The three lowest [3,1]Pᵉ levels of four electrons on a many-valley donor of charge 10, by Lehmann's method

In an isotropic effective-mass model, four electrons with spin and valley labels are bound to a fixed charge Z = 10. In the continuum and in effective hartree, H = Σᵢ(pᵢ²/2 − 10/rᵢ) + Σᵢ<ⱼ 1/rᵢⱼ. The sector [3,1]Pᵉ has an orbital function of Young symmetry [3,1] (three electrons can share an orbital, but not four), L = 1 and even parity, with multiplets at E₁ ≤ E₂ ≤ …. Enclose E₁, E₂ and E₃.

Bounds and ranges are rounded outwards (lower ends down, upper ends up), with c and η rounded up. Gaps and the last table's ranges come from the printed numbers.

For a large nuclear charge Z, first-order perturbation theory gives:
order as Z → ∞ | configuration | energy | at Z = 10
1 | 1s²2p² | −(5/4)Z² + 1.7944Z | −107.06
2 | 1s²2p3p | −(85/72)Z² + 1.4022Z | −104.03
3 | 1s²2p3p | −(85/72)Z² + 1.4534Z | −103.52
4 | 1s²2p4p | −(37/32)Z² + 1.2721Z | −102.90

Lehmann's method needs a proved count of the [3,1]Pᵉ levels below some ρ. Bazley's inequality 1/r₁₂ ≥ P(P r₁₂ P)⁻¹P gives solvable Hamiltonians below H, where P projects on pairs from a set of hydrogenic and compact Slater-type orbitals. All omitted orbitals of each l are lowered to the first of them (marked ≥) and feel no repulsion, so the lowest state that uses one is infinitely degenerate, and caps every bound.
orbitals | states | cap (core + omitted orbitals) | E₁ ≥ | E₂ ≥ | E₃ ≥ | E₄ ≥
no repulsion | – | – | −125 | −118.056 | −118.056 | −115.625
1s, 2p–4p | 72 | [2]S + ≥3d, ≥3d at −106.512 | −111.040 | −107.063 | −106.844 | −106.512
1s, 2p–5p, 3d | 348 | [2,1]P° + ≥6p at −105.362 | −110.983 | −107.030 | −106.802 | −105.640
1s, 2p–5p, 3d + 2 compact | 847 | [2,1]P° + ≥6p at −104.247 | −109.783 | −105.895 | −105.657 | −104.521
1s, 2p–5p, 3d + 5 compact | 2726 | [2,1]P° + ≥6p at −103.870 | −109.268 | −105.480 | −105.221 | −104.133
1s, 2p–5p, 3d + 14 compact | 25930 | [2,1]P° + ≥6p at −103.643 | −108.880 | −105.197 | −104.913 | −103.884
1s, 2p–7p, 3d + 14 compact | 40627 | [2,1]P° + ≥8p at −103.033 | −108.871 | −105.185 | −104.901 | −103.871

From above, 500 Gaussians exp(−Σ aᵢⱼ rᵢ·rⱼ) times one component of u × v, with u and v linear in the rᵢ, projected on [3,1]Pᵉ, give E₁ ≤ −108.6205, E₂ ≤ −104.9881 and E₃ ≤ −104.6818. E₁ and E₂ are at least 3.4 apart; E₂ and E₃ are at least 0.087 apart; E₃ and E₄ are at least 0.81 apart. So exactly three levels lie below ρ = −103.871.

If (H − x)(H − ρ)/(H + c) is negative on a j-dimensional trial space, with H + c > 0, at least j levels lie between x and ρ. For normalized Ritz vectors ψᵢ with values Uᵢ, the inverse is needed only on Rᵢ = (H − Uᵢ)ψᵢ, and only from above (Goerisch). Split H into kinetic and potential energy, T + V. In this sector H ≥ −108.871, so a dilation gives 0.82T + V ≥ −108.871/0.82. Hence H + c ≥ 0.18(T + 40) for c = 140 ≥ 0.18 × 40 + 108.871/0.82. Heat kernels then give a matrix η ≥ ⟨Rᵢ,(T + 40)⁻¹Rⱼ⟩. As (ρ + c)/0.18 ≤ 201, level i loses about 201ηᵢᵢ/(ρ − Uᵢ) while that is well below the spacings. Otherwise a higher vector's loss can drag down the levels beneath it. The proved bounds solve the whole 3×3 problem, in ball arithmetic.
25 Gaussians (3.1 s):
  U₁ = −108.329, ‖R₁‖² = 1840, η₁₁ = 0.190, proved E₁ ≥ −131.4
  U₂ = −104.631, ‖R₂‖² = 1820, η₂₂ = 0.243, proved E₂ ≥ −127.3
  U₃ = −104.292, ‖R₃‖² = 1820, η₃₃ = 0.232, proved E₃ ≥ −115.0
70 Gaussians (16 s):
  U₁ = −108.581, ‖R₁‖² = 946, η₁₁ = 0.0346, proved E₁ ≥ −112.62
  U₂ = −104.945, ‖R₂‖² = 971, η₂₂ = 0.0335, proved E₂ ≥ −110.06
  U₃ = −104.634, ‖R₃‖² = 978, η₃₃ = 0.0360, proved E₃ ≥ −109.57
200 Gaussians (110 s):
  U₁ = −108.617, ‖R₁‖² = 318, loss ≈ 201 × 0.00283/4.75 = 0.12, proved E₁ ≥ −108.740
  U₂ = −104.984, ‖R₂‖² = 323, loss ≈ 201 × 0.00364/1.11 = 0.66, proved E₂ ≥ −105.648
  U₃ = −104.678, ‖R₃‖² = 336, loss ≈ 201 × 0.00350/0.807 = 0.87, proved E₃ ≥ −105.504
500 Gaussians (670 s):
  U₁ = −108.6205, ‖R₁‖² = 104, loss ≈ 201 × 2.50×10⁻⁴/4.75 = 0.011, proved E₁ ≥ −108.6311
  U₂ = −104.9881, ‖R₂‖² = 101, loss ≈ 201 × 3.02×10⁻⁴/1.12 = 0.054, proved E₂ ≥ −105.0425
  U₃ = −104.6818, ‖R₃‖² = 102, loss ≈ 201 × 3.02×10⁻⁴/0.811 = 0.075, proved E₃ ≥ −104.7564

Lower bounds with 500 Gaussians, and gaps relative to binding energies of about 6.52, 2.89 and 2.58:
method | E₁ | E₂ | E₃
comparison Hamiltonian | −108.871 (3.8%) | −105.185 (6.8%) | −104.901 (8.5%)
Lehmann without the weight 1/(H + c) | −231 (1900%) | −195.4 (3100%) | −130.2 (989%)
one vector, ρ = the next comparison level | −108.6346 (0.22%) | −105.649 (23%) | −104.7565 (2.9%)
one vector, ρ = the bound just proved for the level above | −108.6347 (0.22%) | −105.242 (8.8%) | −104.7565 (2.9%)
all three vectors together | −108.6311 (0.16%) | −105.0425 (1.9%) | −104.7564 (2.9%)
For E₁, moving ρ from −105.185 to −103.871 by including the higher vectors narrows the gap by a factor of 1.3.

A core with L = 0 and even parity can't couple with a free electron to Pᵉ. The [3,1]Pᵉ continuum starts at the lowest [2,1]P° level of three electrons, which a separate calculation puts in [−102.102, −102.101]. The best enclosures follow, with each binding energy also written as 24.5/ν². The last two columns are the trial states', and uncertified.
i | Eᵢ | Eᵢ − E₁ | binding | ν | ⟨Σrᵢ⟩ | repulsion
1 | [−108.6311, −108.6205] | 0 | [6.518, 6.531] | [1.9368, 1.9388] | 1.62 | 14.83
2 | [−105.0425, −104.9881] | [3.578, 3.643] | [2.886, 2.942] | [2.885, 2.914] | 2.61 | 12.10
3 | [−104.7564, −104.6818] | [3.864, 3.950] | [2.579, 2.656] | [3.037, 3.083] | 2.65 | 12.22